Carrying a lower bound's operators from one geometry to the next: the valence electrons of AsH at 2.65 Å

AsH, with its nuclei 2.65 Å apart along z. We keep 6 electrons in 5 atom-centred combinations of ROHF/def2-TZVP orbitals of the triplet, and freeze the other 28. They are 1 = s(As), 2 = p(As→H), 3 = s(H), 4 = px(As), 5 = py(As).

Let a_p and b_p remove an up and a down electron from orbital p, and E_pq = a_p†a_q + b_p†b_q. Then H = Σ h_pq E_pq + ½ Σ (pq|rs) (E_pq E_rs − δ_qr E_ps) is defined by these rounded integrals, with h_pq = h_qp and (pq|rs) = (qp|rs) = (rs|pq). Any others are set to zero. That can drop small repulsion integrals, apart from their mean field, which we add to h. With that and the rounding, this H is only a model of the active space. Energies are in millihartree.
h11 = −2408, h22 = −1929, h33 = −1485, h44 = −1920, h55 = −1920, h12 = −102, h13 = −18, h23 = −32
(11|11) = 457, (11|22) = 387, (11|33) = 189, (11|44) = 403, (11|55) = 403, (22|22) = 390, (22|33) = 236, (22|44) = 344, (22|55) = 344, (33|33) = 626, (33|44) = 188, (33|55) = 188, (44|44) = 398, (44|55) = 352, (55|55) = 398
(12|12) = 77, (14|14) = 87, (15|15) = 87, (23|23) = 7, (24|24) = 22, (25|25) = 22, (45|45) = 23
(11|12) = −12, (11|23) = −14, (22|12) = 27, (22|23) = −4, (33|12) = 41, (33|13) = −8, (33|23) = −7, (44|12) = 5, (44|23) = −9, (55|12) = 5, (55|23) = −9
(12|13) = −7, (12|23) = 8, (14|24) = 6, (14|34) = −2, (15|25) = 6, (15|35) = −2

E₀ is the lowest energy of this finite-basis H for 6 electrons with total spin 1. ⟨H⟩ is linear in the moments γ_pq = ⟨E_pq⟩ and Γ(pq|rs) = ⟨E_pq E_rs⟩ − δ_qr γ_ps, the spin-free one- and two-electron reduced density matrices (RDMs). As H is real, we can take the state to be real, with γ_pq = γ_qp and Γ(pq|rs) = Γ(rs|pq) = Γ(qp|sr). Minimizing ⟨H⟩ over all values of the moments that meet a chosen set of necessary conditions is a semidefinite program, and gives a lower bound (the variational 2-RDM method, or bootstrap).

Our operators are the excitations E_pq, the triplet excitations M_pq = √6 b_p†a_q, the singlet pairs S_pq = b_q a_p + b_p a_q, the triplet pairs T_pq = √6 a_q a_p, the hole pairs S† and T†, and c_p = √2 a_p and c†. The square roots only clear fractions. Averaging a state over all directions of its spin leaves γ and Γ unchanged, so we always do so, for trial states too. Then γ and Γ determine the averages of our operators' products, through ⟨a_p†a_q⟩ = γ_pq/2, ⟨a_p†b_r†b_s a_q⟩ = [2Γ(pq|rs) + Γ(ps|rq)]/6 and ⟨a_p†a_r†a_s a_q⟩ = [Γ(pq|rs) − Γ(ps|rq)]/6, and the same with a and b exchanged.

The N-representability conditions that we impose are:
- Sum rules, two for the number of electrons and one for the total spin: Σ γ_pp = 6, Σ_r Γ(pq|rr) = 5γ_pq and Σ Γ(pq|qp) = −10.
- The square O†O has ⟨O†O⟩ ≥ 0 for every real combination O of the operators in a chosen basis, so that their moment matrix ⟨A†B⟩ is positive semidefinite. It has a block for each type of operator, and the constant 1 counts as type E. Complete blocks give the P (S, T), Q (S†, T†) and G (E, M) conditions.

For a cubic operator O, the three-body terms cancel in the anticommutator {O†, O} = O†O + OO†, which we take as its square. So ⟨{O†, O}⟩ ≥ 0 is one more condition on the same moments (Erdahl). Cubic operators in the basis get blocks of their own, with entries ⟨{A†, B}⟩. The blocks Ec and Ma hold the products E_pq c_r (spin 1/2) and M_pq a_r (spin 3/2), and if complete they give the T2 condition. Sc and Ta hold S_pq c_r (spin 1/2) and T_pq a_r (spin 3/2), and give T1. Not all are independent, as S_pq c_r + S_qr c_p + S_rp c_q = 0.

This H is small enough to diagonalize, so we do that first. To make a trial state, we take the main kets of the exact lowest state, and optimize and round their amplitudes. This trial state, which we don't normalize, gives an upper bound. In its kets, pq creates the singlet pair a_p†b_q† + a_q†b_p†, pp creates a_p†b_p†, and a lone p creates a_p†.
ψ = 200|11 23 4 5⟩ + 82|11 33 4 5⟩ + 58|11 22 4 5⟩ + 40|11 24 3 5⟩ − 40|11 25 3 4⟩ − 13|13 22 4 5⟩ − 7|22 33 4 5⟩ − 4|12 33 4 5⟩ − 3|14 22 3 5⟩ + 3|15 22 3 4⟩
Its energy is U ≈ −7568.097, and its correlation energy, counted from the determinant of its most occupied natural orbitals, is 63. The orbitals hold 1.99, 0.95, 1.05, 1.00 and 1.00 electrons, each rounded separately. By the gap we mean U minus the lower bound, and by a gain or loss a rise or fall of the lower bound. We also use E₀ to judge our progress and decide when to stop.

We start with every linear and quadratic operator in the basis. The bound is then −7572.30.

At each step we look for single operators or small groups that would rule out the current minimizer, and shortlist them, mainly by cheap estimates that use ψ. We try each candidate by solving again, and keep the one that raises the bound most per operator. Those that we show or work through are picked afterwards: the winner, and a sample that favours large gains and violations. Choices are made before rounding, and ties or very near ties are broken arbitrarily. Gains, losses and computed bounds follow from the rounded gaps, so a very small gain or loss shows as zero. Moments, matrix entries, weights and other diagnostics are each rounded from unrounded values, so they can disagree in the last digits, or show as zero when small. Numbers are computed in floating point unless they are called proved. Proved bounds are rounded outwards, and the windows between them come from the printed numbers, as do percentages. By the minimizer we mean the optimal moments, taken near their analytic centre if they aren't unique.

In tables, O combines the new operators, and perhaps some already in the basis, so that its square has a negative average at the minimizer.

Steps 1 to 3, showing only what we keep:
step | gap | add | O | ⟨{O†, O}⟩ | in ψ | gain
1 | 4.20 | M22a3, M43a4, M53a5 | M22a3 + 0.2 M43a4 + 0.2 M53a5 | −0.16 | 0.10 | 1.67
2 | 2.529 | E11c5, E22c5, E25c2, E35c3, E45c4 | E25c2 + 0.4 E35c3 − 0.4 E45c4 + 0.3 E22c5 + 0.1 E11c5 | −0.074 | 0.041 | 0.588
3 | 1.941 | E42c3, E43c2 | E42c3 − 0.3 E43c2 | −0.13 | 0.011 | 0.602

With 10 operators added, the gap is 1.339. We stop here, because the gap is small enough. Complete blocks would leave 0.030. We try removing each cubic operator in turn, and drop M22a3, M43a4 and M53a5, which add little. The gap is then 1.339.

The dual solution is a certificate: it writes ⟨H⟩ as the bound plus nonnegative terms, such as weighted squares. A term's slack is its value in ψ, so the slacks add up to the gap and show where the bound, or ψ, falls short. In a tight certificate, an operator's square can therefore have a large weight only if the operator nearly annihilates ψ. A certificate's split into squares isn't unique, so squares that we quote in different places can come from different splits.

The sum-of-squares certificate for the conditions that we chose, rounded to rational numbers and verified in exact arithmetic, proves E₀ ≥ −7569.437. These are some of its main squares:
weight | operator | slack
193 | E33 − 0.4 E13 + 0.4 E11 − 1.87 + … | 0.06
65 | S13† + 0.78 S33† + 0.37 S23† − 0.08 S11† + … | 0.002
14 | E25c2 + 0.51 E35c3 + 0.28 E22c5 + 0.19 E11c5 + … | 0.55
9.3 | E42c3 − 0.21 E43c2 | 0.30
Since E13 puts an electron into the nearly full s(As), it nearly annihilates ψ, and its square averages to only 0.0078 there.
To see why S33† and S23† go together, note that S33†|11 22 4 5⟩ = −S23†|11 23 4 5⟩. These kets have amplitudes 58 and 200 in ψ, so they cancel in S33† + 0.29 S23†. Its square averages to 0.0079 in ψ, against 0.20 for S33† alone.

With the trial state, we have proved −7569.437 ≤ E₀ ≤ −7568.097, a window of 1.340, or 2.1% of ψ's correlation energy. Our earlier diagonalization gave E₀ ≈ −7568.099, so the lower bound is off by 1.338 and the upper by 0.002.

The next geometry: the valence electrons of AsH at 2.25 Å. We number each geometry's orbitals to match the last as well as we can, by their names, integrals and mean-field density, and carry each operator over by those numbers. H now has these integrals:
h11 = −2420, h22 = −1996, h33 = −1630, h44 = −1944, h55 = −1944, h12 = −141, h13 = −33, h23 = −85
(11|11) = 460, (11|22) = 390, (11|33) = 212, (11|44) = 400, (11|55) = 400, (22|22) = 410, (22|33) = 275, (22|44) = 351, (22|55) = 351, (33|33) = 664, (33|44) = 214, (33|55) = 214, (44|44) = 395, (44|55) = 349, (55|55) = 395
(12|12) = 74, (13|13) = 2, (14|14) = 86, (15|15) = 86, (23|23) = 8, (24|24) = 24, (25|25) = 24, (45|45) = 23
(11|12) = −15, (11|13) = 4, (11|23) = −14, (22|12) = 36, (22|13) = 2, (33|12) = 49, (33|13) = −13, (44|12) = 10, (44|23) = −7, (55|12) = 10, (55|23) = −7
(12|13) = −8, (12|23) = 11, (14|24) = 10, (15|25) = 10

As before, we first diagonalize H and make a trial state:
ψ = 200|11 23 4 5⟩ + 112|11 33 4 5⟩ + 89|11 22 4 5⟩ + 27|11 24 3 5⟩ − 26|11 25 3 4⟩ − 12|13 22 4 5⟩ − 9|22 33 4 5⟩ − 5|12 33 4 5⟩ − 2|14 22 3 5⟩
Its energy is U ≈ −7773.594, and its correlation energy, counted from the determinant of its most occupied natural orbitals, is 42. The orbitals hold 1.99, 0.95, 1.06, 1.00 and 1.00 electrons.

With the same 7 cubic operators, the bound is −7774.892 and the gap is 1.298. This is what removing some of them would lose, for the last H and for this one:
operator | loss before | loss now
E11c5 | 0.590 | 0.952
E22c5 | 0.354 | 0.358
E25c2 | 1.88 | 1.137
E35c3 | 1.88 | 1.137
E42c3 | 0.765 | 0.971
E43c2 | 0.765 | 0.971
E45c4 | 0.247 | 0.059

If a square averages to −v at the minimizer, forcing it up to zero should raise the bound by about kv²/2, where k is its stiffness. A new operator often gains more than that, since it allows other squares too. One extra solve gives the stiffness of every square: 1/k = gᵀ(∇²Φ)⁻¹g, where g is the gradient of that average with respect to the independent moments, and Φ = −μ Σ log det is the interior-point solver's barrier, summed over the blocks and scalar inequalities, at the central path's point with μ = gap/200.

Step 1. The gap is 1.298. We try 34 candidates, and show 10.
add | lowest eigenvector of the enlarged matrix | eigenvalue −v | eigenvector's square in ψ | k | kv²/2 | gain
E15c2 | 0.8 E25c2 + 0.5 E35c3 + 0.2 E11c5 − 0.03 E15c2 + … | −0.00072 | 0.015 | 45000 | 0.012 | 0.013
E33c5 | 0.8 E25c2 + 0.5 E35c3 + 0.3 E22c5 + 0.2 E33c5 + … | −0.0052 | 0.011 | 37000 | 0.50 | 0.157
E41c3 | 0.9 E42c3 − 0.4 E43c2 − 0.05 E41c3 | −0.0030 | 0.014 | 6700 | 0.030 | 0.033
E42c2 | 0.9 E42c3 − 0.4 E43c2 + 0.2 E42c2 | −0.012 | 0.025 | 120 | 0.009 | 0.003
E42c2, E43c3 | 0.7 E42c3 − 0.5 E43c3 + 0.5 E42c2 − 0.3 E43c2 | −0.074 | 0.0072 | 11 | 0.030 | 0.003
E43c1 | 0.9 E42c3 − 0.4 E43c2 + 0.05 E43c1 | −0.0034 | 0.013 | 13000 | 0.075 | 0.042
E45c1 | E45c1 | −0.0020 | 0.00012 | 1900 | 0.004 | 0.013
S23c5, S25c3 | 0.9 S25c3 + 0.3 S23c5 | −0.014 | 0.0042 | 2900 | 0.28 | 0.310
S23c5, S35c2 | 0.8 S35c2 + 0.5 S23c5 | −0.011 | 0.0036 | 4300 | 0.26 | 0.310
S25c3, S35c2 | 0.9 S25c3 − 0.5 S35c2 | −0.029 | 0.0095 | 620 | 0.26 | 0.310
We keep E33c5, which takes two electrons from s(H) and py(As) and puts one into s(H).

Step 2. The gap is 1.141. We try 34 candidates, and show 9.
Terms with most slack, taking at most one from each block: the square of E25c2 + 0.67 E35c3 + 0.49 E22c5 + 0.33 E33c5 + … with weight 18 has 0.35; the square of M13 + 0.27 M23 − 0.25 M11 + 0.16 M33 + … with weight 87 has 0.23; the square of S15† + 0.11 S25† + 0.06 S35† with weight 98 has 0.09.
add | eigenvector | −v | in ψ | k | kv²/2 | gain
E15c1 | 0.6 E25c2 + 0.6 E15c1 + 0.4 E35c3 + 0.3 E11c5 + … | −0.0024 | 0.0055 | 38000 | 0.11 | 0.082
E41c3 | 0.9 E42c3 − 0.4 E43c2 − 0.05 E41c3 | −0.0026 | 0.014 | 8000 | 0.027 | 0.029
E42c2, E43c3 | 0.7 E42c3 − 0.5 E43c3 + 0.5 E42c2 − 0.3 E43c2 | −0.075 | 0.0071 | 9.0 | 0.025 | 0.002
E43c1 | 0.9 E42c3 − 0.4 E43c2 + 0.04 E43c1 | −0.0031 | 0.013 | 16000 | 0.077 | 0.040
E43c3 | 0.9 E42c3 − 0.4 E43c2 − 0.2 E43c3 | −0.012 | 0.025 | 100 | 0.007 | 0.002
E55c5 | 0.5 E25c2 − 0.5 E55c5 + 0.4 E45c4 + 0.4 E35c3 + … | −0.013 | 0.0064 | 900 | 0.076 | 0.132
S23c5, S25c3 | 0.9 S25c3 + 0.3 S23c5 | −0.0093 | 0.0041 | 2800 | 0.12 | 0.153
S25c3, S35c2 | 0.9 S25c3 − 0.5 S35c2 | −0.020 | 0.0090 | 630 | 0.13 | 0.153
S55c1 | S55c1 | −0.0045 | 0 | 570 | 0.006 | 0.009
We keep E55c5, which takes two electrons from py(As) and puts one into py(As). The new certificate has E55c5 in the square of E25c2 + 0.64 E35c3 + 0.63 E22c5 − 0.49 E55c5 + …, with weight 13, and its cross terms with E55c5 supply 13 of the coefficient 24 of Γ(25|52) in ⟨H⟩.

With 2 operators added, the gap is 1.009. We stop here, because the gap is small enough. Complete blocks would leave 0.095. We try removing each cubic operator in turn, and drop E11c5, which adds little. The gap is then 1.016.

The sum-of-squares certificate for the conditions that we chose, rounded to rational numbers and verified in exact arithmetic, proves E₀ ≥ −7774.610. These are some of its main squares:
weight | operator | slack
168 | E33 + 0.34 E12 + 0.34 E11 − 1.71 + … | 0.05
79 | S13† + 0.58 S33† + 0.4 S23† − 0.25 S11† + … | 0.01
15 | E42c3 − 0.51 E43c2 | 0.18
14 | E25c2 + 0.68 E22c5 + 0.64 E35c3 + 0.5 E33c5 + … | 0.25
Since E12 puts an electron into the nearly full s(As), it nearly annihilates ψ, and its square averages to only 0.0061 there.
Note that S33†|11 22 4 5⟩ = −S23†|11 23 4 5⟩. These kets have amplitudes 89 and 200 in ψ, so they cancel in S33† + 0.45 S23†. Its square averages to 0.0057 in ψ, against 0.38 for S33† alone.
Note that E42c3|11 23 4 5⟩ = E43c2|11 23 4 5⟩ and E42c3|11 24 3 5⟩ = −2 E43c2|11 23 4 5⟩. In ψ, |11 23 4 5⟩ and |11 24 3 5⟩ have amplitudes 200 and 27, so they cancel in E42c3 − 0.73 E43c2. Its square averages to 0.064 in ψ, against 0.35 for E42c3 alone.

With the trial state, we have proved −7774.610 ≤ E₀ ≤ −7773.593, a window of 1.017, or 2.4% of ψ's correlation energy. Our earlier diagonalization gave E₀ ≈ −7773.631, so the lower bound is off by 0.979 and the upper by 0.038.

The next geometry: the valence electrons of AsH at 1.70 Å. The orbitals are now 1 = s(As), 2 = sp(As→H), 3 = s(H), 4 = px(As), 5 = py(As). H now has these integrals:
h11 = −2415, h22 = −2123, h33 = −1892, h44 = −1994, h55 = −1994, h12 = −203, h13 = −59, h23 = −233
(11|11) = 467, (11|22) = 390, (11|33) = 246, (11|44) = 392, (11|55) = 392, (22|22) = 451, (22|33) = 351, (22|44) = 365, (22|55) = 365, (33|33) = 745, (33|44) = 262, (33|55) = 262, (44|44) = 390, (44|55) = 345, (55|55) = 390
(12|12) = 62, (13|13) = 4, (14|14) = 81, (15|15) = 81, (23|23) = 13, (24|24) = 30, (25|25) = 30, (34|34) = 2, (35|35) = 2, (45|45) = 23
(11|12) = −19, (11|13) = 11, (11|23) = −13, (22|12) = 49, (22|23) = 15, (33|12) = 58, (33|13) = −28, (33|23) = 16, (44|12) = 20, (55|12) = 20
(12|13) = −12, (12|23) = 15, (14|24) = 20, (15|25) = 20

As before, we first diagonalize H and make a trial state:
ψ = 200|11 23 4 5⟩ + 149|11 33 4 5⟩ + 134|11 22 4 5⟩ + 12|11 24 3 5⟩ − 12|11 25 3 4⟩ − 11|22 33 4 5⟩ − 6|13 22 4 5⟩ + 6|24 33 1 5⟩ + 3|14 22 3 5⟩ + 3|14 33 2 5⟩ − 3|15 22 3 4⟩ − 3|25 33 1 4⟩
Its energy is U ≈ −8208.407, and its correlation energy, counted from the determinant of its most occupied natural orbitals, is 22. The orbitals hold 2.00, 0.96, 1.04, 1.00 and 1.00 electrons.

With the same 8 cubic operators, the bound is −8209.706 and the gap is 1.299. This is what removing some of them would lose, for the last H and for this one:
operator | loss before | loss now
E22c5 | 1.414 | 0.946
E25c2 | 1.419 | 0.946
E35c3 | 1.419 | 0.946
E42c3 | 0.838 | 0.361
E43c2 | 0.838 | 0.361
E45c4 | 0.056 | 0.000
E55c5 | 0.125 | 0.001

Step 1. The gap is 1.299. We try 24 candidates, and show 8.
Terms with most slack: the square of M13 + 0.47 M23 − 0.43 M22 − 0.41 M32 + … with weight 80 has 0.23; the square of E33 + 0.65 E12 + 0.39 E23 − 1.2 + … with weight 174 has 0.19.
(a) The minimizer has Γ(24|42) = −0.571 (−0.560 in ψ; coefficient 30 in ⟨H⟩, counting every term with this moment). For A = S34c2 and B = S23c4,
⟨{A†, A}⟩ = 4 − 2γ22 − 2γ33 − 2γ44 + Γ(22|33) + Γ(22|44) + 2Γ(33|44) + 2Γ(34|43) = 0.8225
⟨{A†, B}⟩ = −2 + γ22 + γ33 + γ44 − Γ(22|33) − Γ(23|32) + Γ(24|42) − Γ(33|44) − Γ(34|43) = −1.4438, ⟨{B†, B}⟩ = 4 − 2γ22 − 2γ33 − 2γ44 + 2Γ(22|33) + Γ(22|44) + 2Γ(23|32) + Γ(33|44) = 2.5280
So O = A + 0.57B has ⟨{O†, O}⟩ = −0.0021, against 0.0040 in ψ.
Adding S23c4 and S34c2 would give the enlarged matrix the lowest eigenvalue −0.0016, whose eigenvector's square has stiffness 17000, which suggests a gain of 0.022. They gain 0.031, though neither helps alone.
(b) The minimizer has Γ(24|42) = −0.571 (−0.560 in ψ; coefficient 30 in ⟨H⟩). For A = E42c3, B = E43c2 and C = E41c2,
⟨{A†, A}⟩ = 2γ44 + Γ(22|33) + 2Γ(24|42) − Γ(33|44) = 0.466
⟨{A†, B}⟩ = −γ44 + Γ(23|32) − Γ(24|42) − Γ(34|43) = 0.6199, ⟨{B†, B}⟩ = 2γ44 + Γ(22|33) − Γ(22|44) + 2Γ(34|43) = 0.825
⟨{A†, C}⟩ = Γ(12|23) − Γ(14|43) = −0.061, ⟨{B†, C}⟩ = Γ(13|22) + 2Γ(14|43) = 0.048, ⟨{C†, C}⟩ = 2γ44 + Γ(11|22) + 2Γ(14|41) − Γ(22|44) = 0.95
So O = A − 0.8B + 0.1C has ⟨{O†, O}⟩ = −0.0082, against 0.013 in ψ.
Adding E41c2 would give eigenvalue −0.0063 and stiffness 4600, so we expect 0.091. It gains 0.116.
(c) The minimizer has Γ(24|42) = −0.571 (−0.560 in ψ; coefficient 30 in ⟨H⟩). For A = E42c3, B = E43c2 and C = E42c2,
⟨{A†, A}⟩ = 2γ44 + Γ(22|33) + 2Γ(24|42) − Γ(33|44) = 0.4656
⟨{A†, B}⟩ = −γ44 + Γ(23|32) − Γ(24|42) − Γ(34|43) = 0.6199, ⟨{B†, B}⟩ = 2γ44 + Γ(22|33) − Γ(22|44) + 2Γ(34|43) = 0.8253
⟨{A†, C}⟩ = Γ(22|23) − Γ(23|44) − Γ(24|43) = −0.042, ⟨{B†, C}⟩ = Γ(22|23) + Γ(24|43) = −0.017, ⟨{C†, C}⟩ = γ44 + Γ(22|22) − Γ(22|44) = 0.36
So O = A − 0.75B + 0.1C has ⟨{O†, O}⟩ = −0.0023, against 0.016 in ψ.
Adding E42c2 would give eigenvalue −0.0016 and stiffness 18000, so we expect 0.023. It gains 0.030.
Gains from other candidates: E41c2, E42c2 and E43c3 → 0.178; E41c3 → 0.064; E42c2 and E43c3 → 0.055; E43c3 → 0.028; E51c2, E52c3 and E53c2 → 0.146.
We keep E41c2, which takes two electrons from s(As) and sp(As→H) and puts one into px(As).

Step 2. The gap is 1.183. We try 27 candidates, and show 8.
Slack in each block or other part of the certificate, leaving out any that rounds to zero: E 0.24, M 0.22, S 0.05, S† 0.27, T† 0.05, Ec 0.35.
The off-diagonal moments that lower the minimizer's energy most, relative to ψ, are Γ(12|12) = −0.039 (−0.029 in ψ; coefficient 62 in ⟨H⟩), Γ(15|52) = −0.037 (−0.023 in ψ; coefficient 40 in ⟨H⟩) and Γ(24|42) = −0.572 (−0.560 in ψ; coefficient 30 in ⟨H⟩).
add | eigenvector | −v | in ψ | k | kv²/2 | gain
E12c5 | 0.7 E25c2 + 0.6 E35c3 + 0.4 E22c5 − 0.019 E12c5 + … | −0.00039 | 0.0029 | 360000 | 0.027 | 0.021
E15c3 | 0.7 E25c2 + 0.6 E35c3 + 0.4 E22c5 − 0.03 E15c3 + … | −0.0010 | 0.0030 | 130000 | 0.065 | 0.048
E25c3 | 0.7 E25c2 + 0.6 E35c3 + 0.4 E22c5 − 0.03 E25c3 + … | −0.00054 | 0.0035 | 73000 | 0.011 | 0.018
E41c1 | 0.8 E42c3 − 0.6 E43c2 + 0.06 E41c2 − 0.012 E41c1 | −0.00013 | 0.0068 | 130000 | 0.001 | 0.004
E42c2, E43c3 | 0.6 E42c3 + 0.5 E42c2 − 0.5 E43c3 − 0.4 E43c2 + … | −0.035 | 0.0045 | 210 | 0.13 | 0.062
E43c3 | 0.8 E42c3 − 0.6 E43c2 − 0.07 E43c3 + 0.06 E41c2 | −0.0019 | 0.0085 | 17000 | 0.031 | 0.038
E51c2, E52c3, E53c2 | 0.8 E52c3 − 0.6 E53c2 + 0.07 E51c2 + … | −0.0077 | 0.0072 | 4300 | 0.13 | 0.132
S55c1 | S55c1 | −0.0013 | 0 | 860 | 0.001 | 0.001
We keep E15c3, which takes two electrons from s(H) and py(As) and puts one into s(As).

Step 3. The gap is 1.135. We try 26 candidates, and show 9.
(a) The minimizer has Γ(35|53) = −0.444 (−0.438 in ψ; coefficient 2 in ⟨H⟩) and Γ(15|53) = 0.029 (0.018 in ψ; coefficient 0 in ⟨H⟩). For A = E52c3, B = E53c2 and C = E51c2,
⟨{A†, A}⟩ = 2γ55 + Γ(22|33) + 2Γ(25|52) − Γ(33|55) = 0.486
⟨{A†, B}⟩ = −γ55 + Γ(23|32) − Γ(25|52) − Γ(35|53) = 0.6223, ⟨{B†, B}⟩ = 2γ55 + Γ(22|33) − Γ(22|55) + 2Γ(35|53) = 0.795
⟨{A†, C}⟩ = Γ(12|23) − Γ(15|53) = −0.051, ⟨{B†, C}⟩ = Γ(13|22) + 2Γ(15|53) = 0.038, ⟨{C†, C}⟩ = 2γ55 + Γ(11|22) + 2Γ(15|51) − Γ(22|55) = 0.96
So O = A − 0.8B + 0.1C has ⟨{O†, O}⟩ = −0.0076, against 0.013 in ψ.
Adding E51c2, E52c3 and E53c2 would give eigenvalue −0.0052 and stiffness 6600, so we expect 0.089. They gain 0.084, though none of them helps alone.
(b) The minimizer has Γ(24|43) = −0.462 (−0.479 in ψ; coefficient 0 in ⟨H⟩) and Γ(24|42) = −0.574 (−0.560 in ψ; coefficient 30 in ⟨H⟩). For A = E42c1, B = E43c1, C = E42c2 and D = E43c3,
⟨{A†, A}⟩ = 2γ44 + Γ(11|22) − Γ(11|44) + 2Γ(24|42) = 0.7708
⟨{A†, B}⟩ = Γ(11|23) + 2Γ(24|43) = 0.9789, ⟨{B†, B}⟩ = 2γ44 + Γ(11|33) − Γ(11|44) + 2Γ(34|43) = 1.231
⟨{A†, C}⟩ = Γ(12|22) − Γ(12|44) − Γ(14|42) = 0.044, ⟨{B†, C}⟩ = Γ(12|32) = 0.026, ⟨{C†, C}⟩ = γ44 + Γ(22|22) − Γ(22|44) = 0.364
⟨{A†, D}⟩ = Γ(13|23) = 0.015, ⟨{B†, D}⟩ = Γ(13|33) − Γ(13|44) − Γ(14|43) = 0.000, ⟨{C†, D}⟩ = Γ(23|23) = 0.358, ⟨{D†, D}⟩ = γ44 + Γ(33|33) − Γ(33|44) = 0.36
So O = A − 0.8B − 0.4C + 0.3D has ⟨{O†, O}⟩ = −0.012, against 0.059 in ψ.
Adding E42c1, E42c2, E43c1 and E43c3 would give eigenvalue −0.039 and stiffness 180, so we expect 0.14. They gain 0.177.
Gains from other candidates: E41c3 → 0.033; E42c2 → 0.033; E42c2 and E43c3 → 0.057; E43c3 → 0.033; M22a4, M23a4, M32a4 and M33a4 → 0.026; S22c4, S24c3, S33c4 and S34c2 → 0.057; S55c1 → 0.001.
We keep E42c1, E42c2, E43c1 and E43c3.

Step 4. The gap is 0.958. We try 24 candidates, and show 7.
Terms with most slack: the square of E25c2 + 0.85 E35c3 + 0.58 E22c5 + 0.5 E33c5 + … with weight 26 has 0.17; the square of E33 + 0.72 E12 + 0.4 E23 − 1.37 + … with weight 138 has 0.16.
add | eigenvector | −v | in ψ | k | kv²/2 | gain
E25c3 | 0.6 E25c2 + 0.5 E35c3 + 0.4 E22c5 − 0.04 E25c3 + … | −0.0010 | 0.0037 | 63000 | 0.032 | 0.045
E25c3, E32c5, E35c2 | 0.6 E25c2 + 0.5 E35c3 − 0.3 E25c3 − 0.3 E35c2 + … | −0.022 | 0.016 | 220 | 0.053 | 0.067
E25c3, E35c2 | 0.6 E25c2 + 0.5 E35c3 − 0.3 E25c3 + 0.3 E22c5 + … | −0.018 | 0.016 | 270 | 0.044 | 0.067
E31c5 | 0.7 E25c2 + 0.6 E35c3 + 0.4 E22c5 − 0.016 E31c5 + … | −0.00026 | 0.0027 | 530000 | 0.018 | 0.015
E35c1 | 0.6 E25c2 + 0.5 E35c3 + 0.4 E22c5 − 0.011 E35c1 + … | −0.00013 | 0.0027 | 530000 | 0.004 | 0.007
E35c2 | 0.6 E25c2 + 0.5 E35c3 + 0.4 E22c5 − 0.03 E35c2 + … | −0.00073 | 0.0034 | 100000 | 0.027 | 0.038
S55c1 | S55c1 | −0.0025 | 0 | 1200 | 0.004 | 0.006
We keep E25c3, which takes two electrons from s(H) and py(As) and puts one into sp(As→H). The new certificate has E25c3 in the square of E25c2 + 0.85 E35c3 + 0.57 E22c5 − 0.03 E25c3 + …, with weight 27.

With 7 operators added, the gap is 0.913. We stop here, because the gap is small enough. Complete blocks would leave 0.101. We try removing each cubic operator in turn, and drop E42c2, E43c3, E45c4 and E55c5, which add little. The gap is then 0.936.

The sum-of-squares certificate for the conditions that we chose, rounded to rational numbers and verified in exact arithmetic, proves E₀ ≥ −8209.343. These are some of its main squares:
weight | operator | slack
183 | E33 + 0.62 E12 + 0.39 E23 − 1.37 + … | 0.12
84 | M13 − 0.39 M32 + 0.37 M23 − 0.36 M22 + … | 0.15
30 | E25c2 + 0.85 E35c3 + 0.49 E22c5 + 0.42 E33c5 + … | 0.22
16 | E42c3 − 0.74 E43c2 − 0.33 E42c1 + 0.28 E43c1 + … | 0.09
Note that E42c3|11 23 4 5⟩ = E43c2|11 23 4 5⟩ and E42c3|11 24 3 5⟩ = −2 E43c2|11 23 4 5⟩. In ψ, |11 23 4 5⟩ and |11 24 3 5⟩ have amplitudes 200 and 12, so they cancel in E42c3 − 0.88 E43c2. Its square averages to 0.022 in ψ, against 0.49 for E42c3 alone.

With the trial state, we have proved −8209.343 ≤ E₀ ≤ −8208.406, a window of 0.937, or 4.3% of ψ's correlation energy. Our earlier diagonalization gave E₀ ≈ −8208.416, so the lower bound is off by 0.927 and the upper by 0.010.

Here is a summary, with the gap that each H has if we give it the final basis, or complete blocks:
distance in Å | gap at first | added | dropped | kept | gap then | with the final basis | with complete blocks
2.65 | 4.20 | 10 | 3 | 7 | 1.339 | 1.469 | 0.030
2.25 | 1.298 | 2 | 1 | 8 | 1.016 | 1.062 | 0.095
1.7 | 1.299 | 7 | 4 | 11 | 0.936 | 0.936 | 0.101